Frustrating spins 1 on a 9-site fragment of the face-centred cubic lattice

All 9 sites have spin s = 1. H = Σ J Sᵢ·Sⱼ over 18 bonds:
J = 1 on 1–2, 2–3, 2–4, 2–5, 2–6, 2–7, 4–8, 5–9, 6–8, 7–9
J = x on 1–4, 1–5, 3–6, 3–7, 4–5, 4–6, 5–7, 6–7
As x rises from 0, bound the first point x* at which the ground state's total spin changes.

Bounds are rounded outwards (lower ones down, upper ones up), and the intercepts and slopes of the states' lines are rounded up. Percentages come from the printed bounds.

Write H = A + xB. For x ≤ 0, Lieb–Mattis applies to the sublattices {1,3…7} and {2,8,9}, of spins 6×1 = 6 and 3×1 = 3, so S = 3. Let E be the lowest energy with S = 3, and F that of the other 9 sectors. Certified diagonalization (0.4 s) gives, at x = 0:
S | multiplets | energy ≥ | slope ⟨B⟩ ≤
0 | 232 | −9.690 | 1.215
1 | 603 | −10.690 | 3.613
2 | 750 | −11.603 | 5.380
3 | 672 | −12.551 | 7.152
4 | 468 | −10.881 | 7.362
5 | 258 | −8.894 | 7.363
6 | 111 | −6.214 | 7.776
The 3 sectors left out have energy ≥ −3.217.

Split B into solvable pieces, with S(…) summing spins:
  0.5 S(1,4,5)² ≥ 0; likewise S(3,6,7)²
  S₄·S₆ ≥ −1×(1 + 1) = −2; likewise S₅·S₇
Subtract the squares' s(s+1) terms, 3×2 = 6. So B ≥ −2×2 − 6 = −10. By Weyl, F ≥ −11.603 − 10x while E's state at x = 0 gives E ≤ −12.55 + 7.152x, so x* ≥ 0.947/17.152 ≥ 0.0552.

E and F are concave, so they lie above their chords and below their states' lines ⟨A⟩ + x⟨B⟩. The spin holds while one of E's lines is under F's chords, and has changed once one of F's lines is under E's chords. A coarse scan first finds the spin changed at x = 0.5, so start there.
x = 0.5: E ≥ −9.328 with line −11.967 + 5.28x, and F ≥ −9.882 (S = 1) with line −9.835 − 0.09x.
  −12.55 + 7.152x minus F's chord is −0.947 at 0 and 0.908 at 0.5, so x* ≥ 0.5×0.947/1.855 ≥ 0.25.
  −9.835 − 0.09x minus E's chord is 2.716 at 0 and −0.552 at 0.5, so x* ≤ 0.5×2.716/3.268 ≤ 0.42.
x = 0.3: E ≥ −10.505 with line −12.416 + 6.374x, and F ≥ −10.284 (S = 2) with line −11.294 + 3.37x.
  [0, 0.3] is safe: at worst, at 0.3, −10.503 < −10.284.
  −12.416 + 6.374x minus F's chord is −0.2198 at 0.3 and 0.653 at 0.5, so x* ≥ 0.3 + 0.2×0.2198/0.8728 ≥ 0.350.
  −11.294 + 3.37x minus E's chord is 0.222 at 0.3 and −0.281 at 0.5, so x* ≤ 0.3 + 0.2×0.222/0.503 ≤ 0.389.
x = 0.4: E ≥ −9.889 with line −12.253 + 5.913x, and F ≥ −9.967 (S = 2) with line −11.144 + 2.945x.
  −12.253 + 5.913x minus F's chord is −0.1951 at 0.3 and 0.0792 at 0.4, so x* ≥ 0.3 + 0.1×0.1951/0.2743 ≥ 0.3711.
  −11.144 + 2.945x minus E's chord is 0.2445 at 0.3 and −0.077 at 0.4, so x* ≤ 0.3 + 0.1×0.2445/0.3215 ≤ 0.3761.
x = 0.375: E ≥ −10.0385 with line −12.304 + 6.0416x, and F ≥ −10.0416 (S = 2) with line −11.1897 + 3.0618x.
  −12.304 + 6.0416x minus F's chord is −0.20752 at 0.3 and 0.0032 at 0.375, so x* ≥ 0.3 + 0.075×0.20752/0.21072 ≥ 0.3738.
  −11.1897 + 3.0618x minus E's chord is 0.23384 at 0.3 and −0.003025 at 0.375, so x* ≤ 0.3 + 0.075×0.23384/0.236865 ≤ 0.3741.

So 0.3738 ≤ x* ≤ 0.3741. The width is 0.080% of the lower end, and Weyl's bound reached 15% of that end. To first order in x, S = 0 would cross at (−9.69 + 12.551)/(7.152 − 1.215) ≈ 0.482. Classical spins start to cant near 0.333. Further diagonalization finds a ground state with S = 2 at x = 0.375; S = 1 at x = 0.5, 1 and 1.5; S = 0 at x = 2 and 3; S = 1 at x = 5; S = 0 at x = 10.